Quantum energy of scalar vibrations on a two-dimensional net with coordination 5 at T = 1/10

The infinite net has sites A, B, C and D in each cell (r₁,r₂). The bonds are A–B, A–B(−1,0), A–C, A–D, A–D(0,−1), B–C(1,0), B–C(0,−1), B–D, C–D, C–D(−1,0) and their translates, where a bare letter means cell 0. Each site has one displacement u, with mass 4 on A, D and 1 on B, C. Bonds have energy ½κ(u − u′)², with κ = 1 on every bond. With ħ and Boltzmann's constant 1, bound W, the excess of the quantum over the classical mean energy per mode.

Bounds are rounded outwards (lower ones down, upper ones up), and the gaps between them come from the printed numbers.

W is the mean of g = T(y coth y − 1), y = 5√x, over the eigenvalues x = ω² of D, the matrix of force constants with each row divided by the mass of its site. As a sum of 2Tx/(x + ν²) over Matsubara frequencies ν, g(x) has derivatives of alternating sign. The absolute entries of D map the site weights (1, 6, 6, 1) to (25/4, 45, 45, 25/4), at most 15/2 times as much, so x ≤ 15/2.

Each of the two sites A and D has two springs to mass 4 and three springs to mass 1, so Dᵢᵢ = 5/4 and (D²)ᵢᵢ = (5/4)² + 2×1/16 + 3×1/4 = 39/16.
Each of the two sites B and C has three springs to mass 4 and two springs to mass 1, so Dᵢᵢ = 5 and (D²)ᵢᵢ = 5² + 3×1/4 + 2×1 = 111/4.

For k = 0, 1, …, the moments mₖ = ⟨xᵏ⟩ begin 1, 25/8, 483/32, 10855/128, 260179/512, 6464915/2048, 164512845/8192. The means of (15/2 − x)xᵏ begin 35/8, 267/32, 3635/128, 65471/512, 1340455/2048, 29434605/8192.

A Gauss, Radau or Lobatto rule replaces the spectrum by a few weighted nodes with the same moments up to order K, fixing none, one or both ends of x's range as nodes. The others are the roots of a polynomial that is orthogonal under the weight which vanishes at those ends. The rule integrates a Hermite interpolant of g, whose remainder has one sign, so rules with a node at 0 give lower bounds and the others upper bounds.
K = 1: Lobatto gives (7/12) g(0) + (5/12) g(15/2), so W ≥ 0.528.
   Gauss gives g(25/8), so W ≤ 0.784.
K = 2: Radau gives (341/966) g(0) + (625/966) g(483/100), so W ≥ 0.646.
   Radau gives 0.7822 g(267/140) + (341/1566) g(15/2) ≈ 0.4619 + 0.2764, so W ≤ 0.739.
K = 3: Lobatto gives 0.2565 g(0) + 0.5984 g(3.404) + 0.1451 g(15/2) ≈ 0 + 0.492 + 0.184, so W ≥ 0.676.
   Gauss, from the roots of 2728x² − 19270x + 19043, gives 0.5868 g(1.188) + 0.4132 g(5.876) ≈ 0.2611 + 0.4595, so W ≤ 0.721.
K = 4: Radau, from the roots of 76172x² − 630755x + 979429, gives 0.1614 g(0) + 0.5032 g(2.070) + 0.3354 g(6.210) ≈ 0 + 0.312 + 0.384, so W ≥ 0.696.
   Radau, from the roots of 223744x² − 1320940x + 1066883, gives 0.5108 g(0.9656) + 0.4048 g(4.938) + 0.08439 g(15/2) ≈ 0.1999 + 0.4093 + 0.1071, so W ≤ 0.717.
K = 5: Lobatto, from the roots of x² − 7.025x + 8.584, gives 0.1140 g(0) + 0.47216 g(1.575) + 0.35240 g(5.450) + 0.061446 g(15/2) ≈ 0 + 0.249 + 0.376 + 0.078, so W ≥ 0.703.
   Gauss, from the roots of 6743072x³ − 74089920x² + 215636954x − 127414865, gives 0.4335 g(0.7898) + 0.3200 g(3.659) + 0.2465 g(6.539) ≈ 0.149 + 0.274 + 0.291, so W ≤ 0.714.

Gaps are relative to the last row's midpoint, W ≈ 0.711, and some odd K are skipped.
K | W ≥ | W ≤ | gap/W
6 | 0.7078 | 0.7131 | 0.75%
7 | 0.7088 | 0.7121 | 0.46%
8 | 0.7097 | 0.7117 | 0.28%
10 | 0.71062 | 0.71125 | 0.089%
12 | 0.71084 | 0.71109 | 0.035%
14 | 0.710911 | 0.711001 | 0.013%
16 | 0.710950 | 0.710983 | 0.0046%
18 | 0.710959 | 0.710973 | 0.0020%
20 | 0.7109639 | 0.7109687 | 0.00068%
These rules and 20 exact moments took 0.2 s. The Wigner–Kirkwood series begins with about 2.604 − 20.96 + 280.4 − 4201 ≈ −3939, with growing terms. Over a range of T, K = 8 gives:
T | W ≥ | W ≤
2/5 | 0.466878 | 0.466880
1/5 | 0.61744 | 0.61761
1/10 | 0.7097 | 0.7117
1/20 | 0.7572 | 0.7615
1/40 | 0.7810 | 0.7865

Taking diagonal elements on C alone, with moments 1, 5, 111/4, 2597/16, 63113/64, 1577957/256, …, bounds its kinetic energy per coordinate: 0.54710099 ≤ ⟨p²/2m⟩ ≤ 0.54710184, where classically it is 1/20.